Ising model on the ABC-stacked triangular lattice, with J₁, J₂, J₅ and h

The infinite ABC-stacked triangular lattice consists of the integer points (x, y, z) with x − y ≡ z mod 3, with metric R² = x² + xy + y² + 4z². Each site has a spin σ = ±1, and H = Σ J σᵢσⱼ − Σ h σᵢ, counting each pair once, with couplings labelled by symmetry class.

class | R² | example | pairs per site
1 | 3 | (0,0,0) to (1,1,0) | 3
2 | 5 | (0,0,0) to (1,0,1) | 3
5 | 11 | (0,0,0) to (2,1,1) | 6

Bound the ground-state energy per site, E₀, for (J₁, J₂, J₅, h) = (3, −2, 1, 2), (8, 2, −1, 31), (2, 1, −1, 9), (8, 6, −2, 45), (3, 1, −1, 5) and (6, 2, 6, 45).

With spatial averages M = ⟨σ⟩ and C = ⟨σᵢσⱼ⟩, the energy per site is E = 3J₁C₁ + 3J₂C₂ + 6J₅C₅ − hM. An inequality that holds in every state of a small cluster can be averaged over all the cluster's symmetry images. That makes it a linear constraint on these moments in any configuration, periodic or not. Below, a, b, c, … are the values on a cluster's sites, in order, and brackets give the classes of their pairs. Each step adds a constraint that the last optimum violates, and minimizes E again. The steps were picked from a wider search, with the final certificate known.

For (3, −2, 1, 2), E = −2M + 9C₁ − 6C₂ + 6C₅. Term by term, E ≥ −23 at the moments (M, C₁, C₂, C₅) = (1, −1, 1, −1).
On the pair a (0,0,0), b (1,1,0) [in class 1], L₁ = ⟨(1−a)(1−b)⟩ = 1 − 2M + C₁ ≥ 0. It was −2 at the last optimum; now linear programming gives E ≥ −21 at (0, −1, 1, −1).
On the triangle a (0,0,0), b (1,1,0), c (1,0,1) [ab in class 1; ac, bc in 2], ⟨(a+b−c)²⟩ = 3 + 2C₁ − 4C₂ ≥ 1, as the sum is odd, so L₂ = 1 + C₁ − 2C₂ ≥ 0. It was −2; now E ≥ −15 at (0, −1, 0, −1).
On (0,0,0), (−1,2,0), (2,1,1) [ab in 1; ac, bc in 5], (a+b+c)² ≥ 1 gives L₃ = 1 + C₁ + 2C₅ ≥ 0. It was −2; now E ≥ −9 at (0, −1, 0, 0).
On (2,−1,0), (0,0,0), (1,1,0) [all pairs in class 1], (a+b+c)² ≥ 1 gives L₄ = 1 + 3C₁ ≥ 0. It was −2; now E ≥ −23/3 at (1/3, −1/3, 1/3, −1/3).
On the tetrahedron a (2,−1,0), b (0,0,0), c (1,1,0), d (1,0,1) [ab, ac, bc in 1; ad, bd, cd in 2], ⟨(a+b+c−d−1)²⟩ = 5 − 4M + 6C₁ − 6C₂ ≥ 1, so L₅ = 2 − 2M + 3C₁ − 3C₂ ≥ 0. It was −2/3; now E ≥ −7 at (0, −1/3, 1/3, −1/3).
The certificate is E + 7 = (3/2)L₂ + 3L₃ + (1/2)L₄ + L₅, in which no term is negative. From above, a search of periodic cells suggests σ = −1 only where y ≡ 0, 1 mod 4 (4-site cell). Per cell 8 of 12, 4 of 12 and 16 of 24 pairs are antiparallel, which matches the optimum, so E₀ = −7.
Relative to the ordering energy (a uniformly random configuration’s energy minus this one’s), 7, the gap went 229%, 200%, 114%, 29%, 9.5%, 0, and dropping one constraint reopens it to 29% (L₂), 57% (L₃), 14% (L₄) or 9.5% (L₅). For general couplings the multipliers are (−6J₂ − 3h)/4 on L₂, 3J₅ on L₃, (4J₁ + 2J₂ − 4J₅ − h)/4 on L₄ and h/2 on L₅. Varying h alone, the proof holds for 0 ≤ h ≤ 4.

For (8, 2, −1, 31), E = −31M + 24C₁ + 6C₂ − 6C₅. With L₁ to L₅, E ≥ −91/3 at (1/3, −1/3, −1, 1).
On the sites of L₃, (a+b−c)² ≥ 1 gives L₆ = 1 + C₁ − 2C₅ ≥ 0. It was −4/3; now E ≥ −79/3 at (1/3, −1/3, −1, 1/3).
On the sites of L₂, (a+b+c)² ≥ 1 gives L₇ = 1 + C₁ + 2C₂ ≥ 0. It was −4/3; now E ≥ −67/3 at (1/3, −1/3, −1/3, 1/3).
On the sites of L₅, ⟨(a+b+c+d−1)²⟩ = 5 − 8M + 6C₁ + 6C₂ ≥ 1, so L₈ = 2 − 4M + 3C₁ + 3C₂ ≥ 0. It was −4/3; now E ≥ −59/3 at (1/3, −1/3, 1/9, 1/3).
On the tetrahedron a (0,0,0), b (1,1,0), c (−1,2,0), d (0,−1,1) [ab, ac, bc in 1; ad in 2; bd, cd in 5], ⟨(a+b+c−d−1)²⟩ = 5 − 4M + 6C₁ − 2C₂ − 4C₅ ≥ 1, so L₉ = 2 − 2M + 3C₁ − C₂ − 2C₅ ≥ 0. It was −4/9; now E ≥ −37/2 at (1/2, 0, 0, 1/2).
On a (0,0,0), b (1,1,0), c (−1,2,0), d (0,3,0), e (1,0,1), f (−1,1,1), g (0,2,1), add these lines, whose means follow the arrows:
  −4(b + c + e + f) − 6(a + g) → −28M
  3(bc + bd + cd + ef) + 2(ab + ac + eg + fg) → 20C₁
  2(ae + af + bg + cg) − (be + cf) → 6C₂
  −3(de + df) → −6C₅
  2ag − (bf + ce) → 0, in a further class 3, with R² = 8
Over 2⁷ states the least sum is −16, so L₁₀ = 8 − 14M + 10C₁ + 3C₂ − 3C₅ ≥ 0. It was −1/2; now E ≥ −55/3 at (1/3, −1/3, 1/9, 1/9).
The certificate is E + 55/3 = (17/3)L₁ + (5/2)L₈ + (5/2)L₉ + (1/3)L₁₀. Take σ = −1 only where y ≡ 0 mod 3 (3-site cell). Per cell 6 of 9, 4 of 9 and 8 of 18 pairs are antiparallel, which matches the optimum, so E₀ = −55/3.
Relative to the ordering energy, 55/3, the gap went 65%, 44%, 22%, 7.3%, 0.91%, 0, and dropping one constraint reopens it to 0.91% (L₁₀). Dropping just L₁, L₈ or L₉ costs nothing. As C₂ = 1/9 − (11/9)L₁ − (1/3)L₉ + (2/9)L₁₀, any configuration within ε of E₀ has 1/9 − (11/51)ε ≤ C₂ ≤ 1/9 + (2/3)ε.

For (2, 1, −1, 9), E = −9M + 6C₁ + 3C₂ − 6C₅. With L₁ to L₁₀, E ≥ −10 at (1, 1, −1/3, 1).
On (0,0,0), (1,0,1) [in class 2], L₁₁ = ⟨(1−a)(1−b)⟩ = 1 − 2M + C₂ ≥ 0. It was −4/3; now E ≥ −22/3 at (5/9, 1/9, 1/9, 5/9).
On a (0,0,0), b (1,1,0), c (−1,2,0), d (0,3,0), e (1,0,1), f (−1,1,1), g (2,1,1), k (0,2,1), add:
  −3(b + k) − 6(a + c + e + f) → −30M
  4(ac + ef) + 3(cd + eg) + ab + bc + ek + fk → 18C₁
  4af + ae + be + bk + cf + ck → 9C₂
  −3(ag + cg + de + df) → −12C₅
  ak + bf + ce − 3dg → 0, in class 3
Over 2⁸ states the least sum is −19, so L₁₂ = 19 − 30M + 18C₁ + 9C₂ − 12C₅ ≥ 0. It was −4/3; now E ≥ −7 at (2/3, 1/3, 1/3, 2/3).
The certificate is E + 7 = (3/2)L₆ + (3/4)L₁₁ + (1/4)L₁₂. Take σ = −1 only where 7x + 2y − z ≡ 0 mod 18 (6-site cell). Per cell 6 of 18, 6 of 18 and 6 of 36 pairs are antiparallel, which matches the optimum, so E₀ = −7.
Relative to the ordering energy, 7, the gap went 43%, 4.8%, 0, and dropping one constraint reopens it to 19% (L₆), 11% (L₁₁) or 4.8% (L₁₂). The simpler choice of σ = −1 only where 4x + 2y − z ≡ 0 mod 9 (3-site cell) has moments (1/3, 1/9, −1/3, 5/9), so the certificate's nonzero term is L₁₂ = 4/3, and it lies (1/4)·(4/3) = 1/3 above the lower bound.

For (8, 6, −2, 45), E = −45M + 24C₁ + 18C₂ − 12C₅. With L₁ to L₁₂, E ≥ −53/2 at (1/2, 0, 0, 1/3).
The certificate is E + 53/2 = (3/8)L₁ + (15/8)L₈ + (27/8)L₁₁ + L₁₂. Take σ = −1 only where y + 2z ≡ 0 mod 4 (4-site cell). Per cell 6 of 12, 6 of 12 and 8 of 24 pairs are antiparallel, which matches the optimum, so E₀ = −53/2.
Relative to the ordering energy, 53/2, dropping one constraint reopens the gap to 6.5% (L₈), 17% (L₁₁) or 4.6% (L₁₂). Dropping just L₁ costs nothing. For general couplings the multipliers are (6J₁ − 18J₂ + 36J₅ + 3h)/8 on L₁, (6J₁ + 6J₂ + 12J₅ − h)/8 on L₈, (6J₂ + 3h − 18J₁)/8 on L₁₁ and −J₅/2 on L₁₂. Varying h alone, the proof holds for 44 ≤ h ≤ 60. Above 60 the structure is beaten by σ = −1 only where 7x + 2y − z ≡ 0 mod 18 (6-site cell), with moments (2/3, 1/3, 1/3, 2/3).

For (3, 1, −1, 5), E = −5M + 9C₁ + 3C₂ − 6C₅. With L₁ to L₁₂, E ≥ −31/5 at (1/5, −1/3, −1/15, 1/3).
On a (2,−1,0), b (0,0,0), c (1,1,0), d (−1,2,0), e (0,3,0), f (1,0,1), g (−1,1,1), k (2,1,1), l (0,2,1), add:
  −2(b + c + d + f + g + l) → −12M
  2(bc + bd + cd + fg + fl + gl) + ab + ac + ce + de + fk + kl → 18C₁
  bf + bg + cf + cl + dg + dl → 6C₂
  −(ag + al + bk + dk + ef + eg) → −6C₅
Over 2⁹ states the least sum is −10, so L₁₃ = 5 − 6M + 9C₁ + 3C₂ − 3C₅ ≥ 0. It was −2/5; now E ≥ −6 at (0, −1/3, −1/3, 1/3).
The certificate is E + 6 = (1/4)L₄ + (9/4)L₆ + (1/2)L₈ + (1/2)L₁₃. Take σ = −1 only where y + 2z ≡ 0, 1 mod 4 (4-site cell). Per cell 8 of 12, 8 of 12 and 8 of 24 pairs are antiparallel, which matches the optimum, so E₀ = −6.
Relative to the ordering energy, 6, the gap went 3.3%, 0, and dropping one constraint reopens it to 39% (L₆), 2.2% (L₈) or 3.3% (L₁₃). Dropping just L₄ costs nothing. As M = (3/4)L₄ + (3/4)L₆ + (1/2)L₈ − (1/2)L₁₃, any configuration within ε of E₀ has −ε ≤ M ≤ 3ε.

For (6, 2, 6, 45), E = −45M + 18C₁ + 6C₂ + 36C₅. With L₁ to L₁₃, E ≥ −57 at (1, 1, 1, −1).
On (0,0,0), (2,1,1) [in class 5], L₁₄ = ⟨(1−a)(1−b)⟩ = 1 − 2M + C₅ ≥ 0. It was −2; now E ≥ −97/3 at (1/3, −1/3, 1/9, −1/3).
On a (2,−1,0), b (0,0,0), c (3,0,0), d (−1,2,0), e (2,2,0), f (0,3,0), g (3,−1,1), k (1,0,1), l (−1,1,1), m (2,1,1), o (0,2,1), p (1,3,1), add:
  −4(a + b + c + d + e + f + g + k + l + m + o + p) → −48M
  2(ac + bd + ef + gk + gm + kl + lo + mp + op) + ab + ce + df → 21C₁
  ag + ak + bk + bl + cg + cm + dl + do + em + ep + fo + fp → 12C₂
  3(al + ao + bg + bm + co + cp + dm + dp + eg + ek + fk + fl) → 36C₅
  af + be + cd − (gl + gp + lp) → 0, in a further class 6, with R² = 12
Over 2¹² states the least sum is −27, so L₁₅ = 9 − 16M + 7C₁ + 4C₂ + 12C₅ ≥ 0. It was −20/9; now E ≥ −816/29 at (8/29, −3/29, 11/29, −13/29).
On a (1,−2,0), b (−1,−1,0), c (2,−1,0), d (3,0,0), e (−2,1,0), f (2,2,0), g (−3,3,0), k (0,3,0), l (−2,4,0), m (1,0,1), o (−1,1,1), p (0,2,1), add:
  −(a + b + d + f + g + l) − 4(c + e + k) − 6(m + o + p) → −36M
  4(mo + mp + op) + ac + be + cd + eg + fk + kl → 18C₁
  2(cm + eo + kp) → 6C₂
  4(co + cp + em + ep + km + ko) + 2(ao + bm + dp + fm + gp + lo) → 36C₅
  2(ce + ck + ek) − 2(ad + bg + fl) → 0, in class 6
Over 2¹² states the least sum is −24, so L₁₆ = 4 − 6M + 3C₁ + C₂ + 6C₅ ≥ 0. It was −8/29; now E ≥ −381/14 at (5/14, −1/7, 2/7, −2/7).
On a (2,−1,0), b (0,0,0), c (3,0,0), d (4,1,0), e (−1,2,0), f (2,2,0), g (0,3,0), k (3,−1,1), l (1,0,1), m (4,0,1), o (−1,1,1), p (0,2,1), r (3,2,1), s (1,3,1), add:
  −(b + e + m + r) − 4(d + o) − 5(a + g + k + s) − 6(c + f + l + p) → −56M
  3(ac + fg + kl + ps) + cd + df + lo + op → 16C₁
  al + bl + ck + cm + ep + fr + fs + gp − (ak + gs) → 6C₂
  5(cp + fl) + 4(ap + cs + fk + gl) + 3(ao + dk + ds + go) + am + bk + es + gr → 42C₅
  2(ag + ks) + bf + ce + lr + mp − 2(ad + dg + ko + os) → 0, in class 6
Over 2¹⁴ states the least sum is −32, so L₁₇ = 16 − 28M + 8C₁ + 3C₂ + 21C₅ ≥ 0. It was −2/7; now E ≥ −27 at (1/3, −5/27, 7/27, −23/81).
On a (2,−1,0), b (0,0,0), c (3,0,0), d (−1,2,0), e (2,2,0), f (0,3,0), g (3,−1,1), k (1,0,1), l (−1,1,1), m (2,1,1), o (0,2,1), p (1,3,1), r (2,0,2), s (0,1,2), t (1,2,2), add:
  −2(k + m + o) − 3(a + b + c + d + e + f) − 7(g + l + p) − 9(r + s + t) → −72M
  6(rs + rt + st) + 2(ac + bd + ef) + ab + ce + df + gk + gm + kl + lo + mp + op → 33C₁
  3(gr + ls + pt) → 9C₂
  3(gs + gt + lr + lt + pr + ps) + 2(al + ao + bg + bm + co + cp + dm + dp + eg + ek + fk + fl) → 42C₅
Over 2¹⁵ states the least sum is −36, so L₁₈ = 12 − 24M + 11C₁ + 3C₂ + 14C₅ ≥ 0. It was −100/81; now E ≥ −7761/293 at (81/293, 5/293, 13/293, −119/293).
The certificate is E + 7761/293 = (9/293)L₁₅ + (1527/586)L₁₆ + (198/293)L₁₇ + (243/586)L₁₈. Take σ = −1 only at (0,−3,0), (1,−2,0), (4,−2,0), (2,−1,0), (0,0,0), (3,0,0), (−2,1,0), (4,1,0), (−1,2,0), (2,2,0), (−2,4,0), (1,4,0), (0,−1,1), (3,2,1), (−1,4,1), (0,1,2), (1,2,2), (1,1,3), (2,1,4), with periods (5,0,2), (0,5,−2), (−5,5,2) (50-site cell). Per cell 66 of 150, 86 of 150 and 212 of 300 pairs are antiparallel, and the moments are (6/25, 3/25, −11/75, −31/75), so −7761/293 ≤ E₀ ≤ −122/5. The gap, (9/293)·(34/75) + (1527/586)·(22/75) + (198/293)·(28/25) + (243/586)·(4/3) = 3059/1465, comes from L₁₅ = 34/75, L₁₆ = 22/75, L₁₇ = 28/25 and L₁₈ = 4/3. The search did not close it.
Relative to the ordering energy, 122/5, the gap went 134%, 33%, 15%, 12%, 11%, 8.6%, and dropping one constraint widens it to 8.7% (L₁₅), 10% (L₁₆), 9.2% (L₁₇) or 11% (L₁₈). The simpler choice of σ = −1 only where z ≡ 0 mod 2 (2-site cell) has moments (0, 1, −1, −1), so the certificate's nonzero term is L₁₈ = 6, and it lies (243/586)·6 = 729/293 above the lower bound.

The searches whose results were kept took 4 s.